Delsarte–Yudin bounds for 104 axes on ℝP⁵ with the frame potential (1 − r²)^(5/2)

N = 104 undirected axes in ℝ⁶ act as classical particles. Two at an angle θ have the distance r = sin θ. The energy E sums (1 − r²)^(5/2) over all 5356 pairs, and E₀ is its minimum. Particles may coincide.

Bounds are rounded outwards (lower ones down, upper ones up). Gaps and the slack on the trial come from the printed bounds, and shares of the slack are rounded so that they add up.

With t = cos²θ, a pair has f(t) = t^(5/2). The zonal polynomials of ℝP⁵ are P₁ = (6t − 1)/5, P₂ = (80t² − 48t + 3)/35, P₃ = (112t³ − 120t² + 30t − 1)/21, P₄ = (2304t⁴ − 3584t³ + 1680t² − 240t + 5)/165, P₅ = (5632t⁵ − 11520t⁴ + 8064t³ − 2240t² + 210t − 3)/143, … By the addition theorem, each structure factor S_k = 1 + (1/52) Σ_pairs P_k(t) is a sum of squares. For h = Σ c_k P_k,
E = 5408 c₀ − 52 h(1) + Σ_pairs (f − h) + 52 Σ_(k≥1) c_k S_k,
so E₀ ≥ 5408 c₀ − 52 h(1) if h ≤ f and c₁, c₂, … ≥ 0. Numerically f = 0.0431 + 0.392 P₁ + 0.475 P₂ + 0.101 P₃ − 0.0146 P₄ + 0.00481 P₅ − 0.00212 P₆ + … The negative P₄ term rules out h = f.

Linear programs find h, and interval arithmetic proves h ≤ f. The dual optimum (uncertified) gives a particle w partners at each contact point t, and its first negative S_k shows the least degree worth trying next.
degree | t (w) with w ≥ 0.01 | f(t) | lower bound | next S_k ≤ −0.002 (k ≤ 14) | seconds
1 | 0.159 (103) | 0.01 | 53 | S₂ = −6.7 | 0.09
2 | 0 (54.5), 0.337 (48.5) | 0, 0.066 | 165.9 | S₃ = −2.1 | 0.07
3 | 0 (50.6), 0.3 (51.6), 1 (0.86) | 0, 0.049, 1 | 176.80 | S₅ = −0.47 | 0.06
5 | 0 (43.1), 0.043 (10.6), 0.311 (48.5), 1 (0.79) | 0, 0.0004, 0.054, 1 | 177.31 | – | 0.06

The best of 188 descents puts the particles on 89 sites, to within r = 0.02: 15 sites holding 2 and 74 sites holding 1. Between sites t runs from 0 to 0.679. Its S_k start 0.00032, 0.00074, 0.048, 3.1, 0.085, 1.7. Its verified energy gives 177.31 ≤ E₀ ≤ 178.98. Random positions average 230.92, so the correlation energy (the amount that the upper bound saves) is 51.94. Relative to the correlation energy, the gap is 243% at degree 1, 25% at 2, 4.2% at 3 and 3.2% at 5.

A short certificate is exactly
h = 0.04239 + 0.3836 P₁ + 0.4581 P₂ + 0.0947 P₃ + 0.0212 P₅,
with h ≤ f proved on 13 subintervals. It has h(1) = 0.99999 against f(1) = 1, so E₀ ≥ 177.24. Its slack on the trial is 1.74. From unrounded values, the S_k supply 20.6% of that, including S₃ (13.8%) and S₅ (5.4%). The table shares out the rest, assigning the trial's pairs to the nearest local minimum of f − h.
t | P₁, P₂, P₃, P₅ | f | h | pairs | share of slack
0 | −0.2, 0.086, −0.048, −0.021 | 0 | −0.00002 | 2107 | 2.5%
0.045 | −0.146, 0.029, 0.006, 0.018 | 0.00043 | 0.00041 | 789 | 2.0%
0.312 | 0.174, −0.12, 0.004, −0.022 | 0.05437 | 0.05437 | 2413 | 55.9%
1 | 1, 1, 1, 1 | 1.00000 | 0.99999 | 47 | 19.0%

The same h gives E₀ ≥ 0.021195N² − 0.499995N for every N.
N | lower | trial's sites × occupancy | upper
102 | 169.51 | 15×2 + 72×1 | 171.09
103 | 173.35 | 15×2 + 73×1 | 175.02
104 | 177.24 | 15×2 + 74×1 | 178.98
105 | 181.17 | 14×2 + 77×1 | 182.98
106 | 185.14 | 10×2 + 86×1 | 187.01

Must particles come close? If all pairs have r ≥ r₀, h ≤ f is only needed there, and degree 14 gives E ≥ 178.16 for r₀ = 0.3, E ≥ 178.59 for r₀ = 0.4 and E ≥ 178.96 for r₀ = 0.5. The upper bound isn't exceeded, so this decides nothing.